Inner projections for a two-electron quantum dot, with truncated Coulomb repulsion

Two electrons in ℝ² have H = ½(p₁² + p₂² + r₁² + r₂²) + V in oscillator units, with V = 3/(2 + r) at distance r. E is the lowest level with relative angular momentum 5 (a triplet) and an unexcited centre of mass.

Bounds are rounded outwards (lower ones down, upper ones up). Gaps come from the printed numbers.

Write the state as f(r) times the free r⁵ exp(−r²/4). On f, H = 7 + K + V, and means ⟨…⟩ have the weight r¹¹ exp(−r²/2). Here Krᵏ = k rᵏ − k(k + 10) rᵏ⁻², so Kr² = −24 + 2r² and Kr³ = −39r + 3r³. Its levels are 0, 2, 4, … ⟨Krᵏ⟩ = 0 and ⟨r⟩ = μ = (693/256)√(π/2) ≈ 3.392761 give ⟨r²⟩ = 12, ⟨r³⟩ = 13μ, ⟨r⁴⟩ = 168, ⟨r⁵⟩ = 195μ, ⟨r⁶⟩ = 2688 and ⟨r⁷⟩ = 3315μ.

Schwarz's inequality gives V ≥ |g⟩⟨g|/⟨g²/V⟩ for any g. Choosing g = (K − ε)f makes this weaker repulsion solvable: it lifts as many of K's levels above ε as the quadratic form G = ⟨fg⟩ + ⟨g²/V⟩ has negative directions. Try f = 1, with Kf = 0 and 1/V = (2 + r)/3:
⟨(2 + r)f²⟩ = ⟨2 + r⟩ = 2 + μ.
So G ≈ 1.7976ε² − ε, negative from 0 to 0.556. Hence E − 7 ≥ 0.556.

At ε = 0.563, one level must be lifted:
f = 1 + 0.016r² − 0.0014r³
g = −0.947 + 0.0546r + 0.022992r² − 0.0034118r³
⟨fg⟩ ≈ ⟨−0.947 + 0.0546r + 0.00784r² − 0.0012124r³ + 0.000291432r⁴ − 0.0000867776r⁵ + 4.776520×10⁻⁶r⁶⟩ ≈ −0.716760
⟨g²/V⟩ ≈ ⟨0.5978727 + 0.2299947r − 0.06151459r² − 0.007540112r³ + 0.003094934r⁴ − 0.00005257097r⁵ − 0.00004453582r⁶ + 3.880126×10⁻⁶r⁷⟩ ≈ 0.716547.
G ≈ −0.000213 < 0, so E − 7 ≥ 0.563. Bazley's projection on 1, 2, 4, 8 and 16 of K's eigenfunctions gives 0.5563, 0.56263, 0.563184, 0.56321071 and 0.563211419.

Building f from the first n of 1, r², r³, …, with Rayleigh–Ritz in the same, encloses E − 7. Gaps are relative to V's shift of this level, about 0.563.
n | lower | upper | gap | time
2 | 0.56263 | 0.56331 | 0.12% | 7 ms
3 | 0.563166 | 0.563216 | 0.0089% | 10 ms
4 | 0.5632077 | 0.5632117 | 0.00071% | 10 ms
6 | 0.563211397 | 0.563211433 | 6.4×10⁻⁶% | 20 ms
So, with Bazley's lower bound, 7.563211419 ≤ E ≤ 7.563211433.